Whole electrons as constraints: AlH₃⁻ as the Al–H1 bond stretches, (7e, 7o)

The model geometry is C3v, with these bond lengths in Å: each Al–H 1.65. Angle: H1–Al–H2 111°. From there Al–H1 is set to r = 1.65, 3.3, 4.1 and 5.3 Å, the pieces moving rigidly. At each point H is the Coulomb Hamiltonian of 7 electrons in the 7 active orbitals of a ²A′ CASSCF/cc-pVDZ solution, with 5 inner orbitals (4 a′, 1 a″) kept full. This finite model is defined by its integrals in double precision, and its lower bounds say nothing about the continuum.

The active orbitals are rotated to diagonalize their Löwdin population on one side of the bond, A (Al, H2 and H3), assigned to A if that exceeds ½, and made natural within each side. At 5.3 Å, A has orbitals 1, 2, 3, 4, 5 and 6 of these (Cs labels):
1 (a′): σ(Al–H2, Al–H3); H2/H3 1s 57%, Al 3s 29%
2 (a″): σ(Al–H2, Al–H3); H2/H3 1s 65%, Al 3p 34%
3 (a′): on Al; Al 3p 49%, Al 3s 46%
4 (a′): Al 3p
5 (a′): σ*(Al–H2, Al–H3); H2/H3 1s 39%, Al 3p 31%
6 (a″): σ*(Al–H2, Al–H3); Al 3p 57%, H2/H3 1s 33%, non-valence 10%
7 (a′): H1 1s

E(r) is H's lowest doublet eigenvalue, in millihartree (mEh) from −243.661 hartree, and the stretching energy is E(5.3 Å) − E(1.65 Å). Do the density-matrix lower bounds share out fractions of an electron, and what does it buy to forbid that?

Energy bounds are rounded outwards (lower ones down, upper ones up). The gaps and percentages that follow come from the printed numbers.

⟨H⟩ is linear in the one- and two-electron density matrices (the moments), so its minimum under conditions that every state obeys is a lower bound, here certified in interval arithmetic. The minimizing moments are called the optimum. With annihilators a, occupations n = a†a and their total N, ⟨B†B⟩ ≥ 0 for any linear combination B of monomials aa (D), a†a† (Q) or a†a (G). For aaa (T1) or a†aa (T2), the three-electron terms cancel in ⟨B†B + BB†⟩ ≥ 0. With S_z = S = 1/2, the sum rules are ⟨X(N↑ − 4)⟩ = ⟨X(N↓ − 3)⟩ = ⟨XS₊⟩ = 0 for X = 1 or a†a.

A count K, meaning a sum of occupations with integer coefficients, has integer eigenvalues, so ⟨(K − j)(K − j − 1)⟩ ≥ 0 for every whole j. This cut is linear in the moments. It says that if ⟨K⟩ has the fractional part f, then K's variance is at least f(1 − f), where G only asks for 0.

Full CI gives a numerically exact trial state Ψ, and a stretching energy of 104.997 mEh. Each lower bound below is followed by its gap to the trial energy, as a share of that. N_A counts the active electrons on A, and is listed by its mean and variance (rounded and uncertified).
r | E ≤ | N_A in Ψ | E ≥ by DQG | its N_A | E ≥ by DQG+T1+T2 | its N_A
1.65 Å | −0.431 | 6.007, 0.397 | −3.15 (2.6%) | 6.008, 0.395 | −0.446 (0.014%) | 6.007, 0.397
3.3 Å | 77.679 | 5.706, 0.241 | 74.21 (3.3%) | 5.709, 0.239 | 77.646 (0.031%) | 5.706, 0.241
4.1 Å | 100.398 | 5.766, 0.187 | 95.85 (4.3%) | 5.771, 0.183 | 100.348 (0.048%) | 5.766, 0.186
5.3 Å | 104.566 | 5.998, 0.002 | 101.87 (2.6%) | 5.997, 0.003 | 104.555 (0.010%) | 5.998, 0.002
At 5.3 Å neither optimum clearly breaks the cut for N_A, but other counts can still be too sharp.

At 5.3 Å, Ψ has the leading weights |2220001⟩ 0.918, |2202001⟩ 0.058, |1120111⟩ 0.0078, |2020201⟩ 0.0040 (digits are occupations), and the mean occupations 1.98, 1.98, 1.88, 0.12, 0.03, 0.02, 1.00. The DQG optimum has 1.98, 1.98, 1.87, 0.13, 0.03, 0.02, 1.00. A search over coefficients 0 and ±1 now adds, at first one at a time, cuts that are violated by over 0.001 (n with no arrow counts both spins). Each line describes the optimum under the cuts above it, only the first few are shown, and a sum marked ≈ was taken before rounding. From DQG, each line's cut is the best of up to six tried.

From DQG, where E ≥ 101.87:
K = n₁↑ + n₂↑ + n₅↑ has the mean 1.9896 and the variance 0.0081, below 0.9896×0.0104 = 0.0103 (in Ψ, 1.9921 and 0.0089). Imposing ⟨(K − 1)(K − 2)⟩ ≥ 0 gives E ≥ 101.89, with 0.7% of the gap closed.
K = n₂↑ + n₅↑ + n₆↑ has the mean 1.0118 and the variance 0.0096, below 0.0118×0.9882 = 0.0117 (in Ψ, 1.0103 and 0.0102). Imposing ⟨(K − 1)(K − 2)⟩ ≥ 0 gives E ≥ 101.91, with 1.5% of the gap closed so far.
K = n₂↓ + n₅↓ + n₆↓ has the mean 1.0117 and the variance 0.0096, below 0.0117×0.9883 = 0.0116 (in Ψ, 1.0103 and 0.0102). Imposing ⟨(K − 1)(K − 2)⟩ ≥ 0 gives E ≥ 101.93, with 2.2% of the gap closed so far.

The lower bounds after up to 6 such cuts each, with the share of each gap that the cut for N_A alone closes, and that all of them close (– if the search found none violated by over 0.001 at the start, or there was no gap):
r | DQG and cuts | N_A alone | all cuts | DQG+T1+T2 and cuts | N_A alone | all cuts
1.65 Å | −3.15 (2.6%) | – | – | −0.446 (0.014%) | – | –
3.3 Å | 74.21 (3.3%) | – | – | 77.646 (0.031%) | – | –
4.1 Å | 95.85 (4.3%) | – | 0% | 100.348 (0.048%) | – | –
5.3 Å | 101.93 (2.5%) | – | 2.2% | 104.555 (0.010%) | – | –

At 5.3 Å, DQG with cuts (39 s, the whole search included) is still looser than DQG+T1+T2 without (20 s). In this orbital space the stretching energy is at least 101.87 − (−0.431) = 102.301 mEh by DQG, and at least 104.555 − (−0.431) = 104.986 by DQG+T1+T2.